Weighted clusters for the spin-1/2 XY model in a field on a modulated hyperoctagon lattice, J = (1, 0.6), Δ = 0, h = 0.4

Spins 1/2 sit on an infinite hyperoctagon lattice with a periodic pattern of couplings. Its 3D cell has four sites (A1 to A4), and A3(0,0,1) is A3 shifted by (0,0,1) cells. Each cell's six bonds form two symmetry classes:
class 1, J₁ = 1: A1–A2, A3–A4 (making dimers)
class 2, J₂ = 0.6: A1–A3(0,0,1), A1–A4(0,1,1), A2–A3, A2–A4(−1,0,0) (making chains)
H = Σ J (SˣᵢSˣⱼ + SʸᵢSʸⱼ + Δ SᶻᵢSᶻⱼ) − h Σ Sᶻᵢ counts each bond once, with Δ = 0, h = 0.4 and ħ = 1. Bound the ground-state energy per site, e.

Bounds are rounded outwards (lower ones down, upper ones up), and a tiny safety margin can shift even round values. Unless stated otherwise, gaps and percentages come from the printed numbers.

Let t₁, t₂ be the means of ⟨SˣSˣ + SʸSʸ⟩ over each class, z₁, z₂ those of ⟨SᶻSᶻ⟩ over each class and m that of ⟨Sᶻ⟩ over the sites. Then e = 0.5 t₁ + 0.6 t₂ − 0.4 m. Let each bond take the field (2/11)|J| from each end. One bond splits by its total Sᶻ, with levels −0.5, 0.5, −2/11, 2/11 in class 1; −0.3, 0.3, −6/55, 6/55 in class 2. Term by term, e ≥ −(1/2) × 0.5 − 0.3 = −0.5500.

Any state bounds e from above. These repeat a unit along the given cell vectors, perhaps with commuting or disjoint gates on top, so that interval arithmetic can evaluate them on the infinite lattice.
optimized unit | repeated by | e ≤
eight unentangled spins | (1,1,0) (1,0,1) (0,1,1) | −0.3113
eight spins with 12 commuting gates exp(−iθSᶻSᶻ), one a bond, in local axes | (1,1,0) (1,0,1) (0,1,1) | −0.3388
one 16-site cluster | (1,1,0) (1,0,1) (0,2,2) | −0.3366
one 16-site cluster joined by two 4-site, two 3-site and one 2-site gate | (1,1,2) (1,−1,0) (0,1,−1) | −0.3423

For Anderson's cluster bound, spread one cell's total couplings, 2 for t₁, 2.4 for t₂, 0 for z₁, 0 for z₂ and −1.6 for m, over the matching terms in a cluster, to make an operator W. Averaged over its symmetry copies, ⟨W⟩ = 4e in the ground state, so e ≥ λ/4 for its lowest eigenvalue λ. The weights can be tuned, and other terms added with weights that cancel over equivalent places, since neither changes that average. These are six of 48 clusters tried with tuned weights, each the best trade-off of bound and simplicity in its size range, except V, picked as a weaker contrast:
I, a class-2 bond with its four neighbours: A1, A3(0,0,1), A2, A4(0,0,1), A2(0,0,1), A4(0,1,1)
II, A1 with its three neighbours and four further sites: A1, A2, A3(0,0,1), A4(0,1,1), A2(0,0,1), A2(1,1,1), A4(0,0,1), A3(0,1,1)
III, a class-1 bond with its four neighbours and four further sites: A1, A2, A3, A3(0,0,1), A4(−1,0,0), A4(0,1,1), A4, A3(−1,0,0), A4(0,0,1), A3(0,1,1)
IV, A1 with its three neighbours and eight further sites: A1, A2, A3(0,0,1), A4(0,1,1), A2(0,0,1), A2(1,1,1), A3, A4(−1,0,0), A4(0,0,1), A3(0,1,1), A4, A3(−1,0,0)
V, a decagon with two of its ten neighbours: A1, A2, A3, A1(0,0,−1), A4(0,1,0), A2(1,1,0), A1(1,1,0), A3(1,1,1), A2(1,1,1), A4(0,1,1), A2(0,0,−1), A1(1,1,1)
VI, a class-1 bond with its four neighbours and eight further sites: A1, A2, A3, A3(0,0,1), A4(−1,0,0), A4(0,1,1), A4, A3(−1,0,0), A4(0,0,1), A3(0,1,1), A1(0,0,−1), A2(0,0,1), A1(−1,−1,−1), A2(1,1,1)

The table has certified lower bounds on e, with the number of free weights in brackets. The gap is from a row's best bound to the best trial state's energy, relative to that energy's magnitude, 0.3423.
cluster | sites | bonds by class | equal weights | tuned weights | added pair terms | added three-site terms | gap | seconds
I | 6 | 2+3 | −0.4062 | −0.3723 (4) | −0.3691 (6) | −0.3690 (12) | 7.8% | 0.3
II | 8 | 3+4 | −0.3908 | −0.3657 (8) | −0.3626 (16) | −0.3624 (56) | 5.9% | 1
III | 10 | 5+4 | −0.3837 | −0.3605 (4) | −0.3588 (6) | −0.3587 (14) | 4.8% | 1
IV | 12 | 5+6 | −0.3857 | −0.3571 (14) | −0.3544 (38) | not run | 3.5% | 3
V | 12 | 4+8 | −0.3898 | −0.3760 (7) | −0.3685 (13) | −0.3662 (38) | 7.0% | 6
VI | 14 | 5+8 | −0.3877 | −0.3553 (7) | −0.3530 (15) | not run | 3.1% | 10
On VI, tuned weights close 71% of the gap from −0.3877 and added pair terms 5.1%. The 10 sites of III beat the 12 of V by 0.0075.

Number the sites of VI from 1 to 14. Each row's terms share its weight evenly.
for | terms | equal weight | mean in a ground state of that W | tuned weight
t₁ | 1–2 | 0.4 | −0.352 | 1.27
t₁ | 3–7, 4–9, 5–8, 6–10 | 1.6 | −0.371 | 0.73
t₂ | 1–4, 1–6, 2–3, 2–5 | 1.2 | −0.198 | 2.23
t₂ | 3–11, 4–12, 5–13, 6–14 | 1.2 | −0.291 | 0.17
z₁ | 1–2 | 0 | −0.115 | −0.22
z₁ | 3–7, 4–9, 5–8, 6–10 | 0 | −0.132 | 0.22
z₂ | 1–4, 1–6, 2–3, 2–5 | 0 | −0.032 | −0.39
z₂ | 3–11, 4–12, 5–13, 6–14 | 0 | −0.077 | 0.39
m | 1, 2 | −8/35 | 0.053 | −0.77
m | 3, 4, 5, 6 | −16/35 | 0.005 | −0.59
m | 7, 8, 9, 10 | −16/35 | 0.176 | −0.17
m | 11, 12, 13, 14 | −16/35 | 0.293 | −0.07
Equal weights let m be 0.005 on site 3 but 0.293 on the equivalent site 11. Tuning gives these two terms the weights −0.15 and −0.018, and both means become 0.138 in a mixture of the tuned W's lowest states. For total Sᶻ = −1, 0, 1, 2, 3, W's lowest levels are −1.3980, −1.4140, −1.4210, −1.4209, −1.4125, and no other sector goes below the least of them. With these rounded weights, interval Cholesky factorization proves W ≥ −1.4210, so e ≥ −0.3553.

That optimum still tells apart operators that the lattice makes equivalent. Added terms equalize the sets (a), (b) and (c) in turn, each the best of up to four tried, using five of the eight further free weights.
set | added terms | mean just before its turn | weight
(a) | SˣSˣ + SʸSʸ on 1–3, 1–5, 2–4, 2–6 | 0.216 | −0.39
(a) | SˣSˣ + SʸSʸ on 1–9, 1–10, 2–7, 2–8 | 0.209 | −0.18
(a) | SˣSˣ + SʸSʸ on 7–11, 8–13, 9–12, 10–14 | 0.244 | 0.57
(b) | Sᶻ₁Sᶻ₃, Sᶻ₁Sᶻ₅, Sᶻ₂Sᶻ₄, Sᶻ₂Sᶻ₆ | 0.006 | −0.14
(b) | Sᶻ₁Sᶻ₉, Sᶻ₁Sᶻ₁₀, Sᶻ₂Sᶻ₇, Sᶻ₂Sᶻ₈ | 0.009 | −0.07
(b) | Sᶻ₇Sᶻ₁₁, Sᶻ₉Sᶻ₁₂, Sᶻ₈Sᶻ₁₃, Sᶻ₁₀Sᶻ₁₄ | 0.026 | 0.21
(c) | SˣSˣ + SʸSʸ on 1–11, 1–13, 2–12, 2–14 | −0.198 | 0.15
(c) | SˣSˣ + SʸSʸ on 3–8, 4–10, 5–7, 6–9 | −0.206 | −0.15
The twelve earlier weights are now 0.78, 1.22, 1.65, 0.75, 0.35, −0.35, 0.12, −0.12, −0.87, −0.59, −0.09, −0.05. With this rounding, W ≥ −1.4126, so e ≥ −0.3532, a gain of 0.0021. With unrounded weights, the three steps bring 57.6%, 34.9% and 7.5% of the gain. The table's −0.3530 comes from a separate certificate, with all 15 free weights tuned to seven decimals.

The best lower bound is the table's entry for VI with added pair terms, whose certificate isn't printed. So −0.3530 ≤ e ≤ −0.3423, which is 0.0310 to 0.0417 below the unentangled state's −0.3113. Diagonalizing 16 sites with periods (1,1,2) (1,1,0) (1,−1,0) gives an uncertified −0.3514.
uncertified mean | optimum of cluster VI | best trial state | difference × coefficient in e
t₁ | −0.3035 | −0.2947 | 0.0044
t₂ | −0.2432 | −0.2330 | 0.0061
z₁ | −0.0615 | −0.0553 | 0.0000
z₂ | −0.0213 | −0.0161 | 0.0000
m | 0.1384 | 0.1381 | 0.0001
The last column adds up to 0.0106, which differs from cluster VI's gap of 0.0107 owing to rounding.

Retuning cluster IV, without added terms, at other values of h gives these bounds, beside some of its uncertified means:
h | e ≥ | m
0 | −0.3315 | 0.00
0.2 | −0.3376 | 0.07
0.6 | −0.3909 | 0.21
0.8 | −0.4403 | 0.29
1.2 | −0.6001 | 0.50
Used as a trial state at another h, the original ground state has energy e + (−m)(h − 0.4), which can't be below that row's bound. Since e ≤ −0.3423, h = 0.6 gives m ≤ (−0.3909 + 0.3423)/(−0.2) ≤ 0.243 and h = 0 gives m ≥ (−0.3315 + 0.3423)/0.4 ≥ 0.027.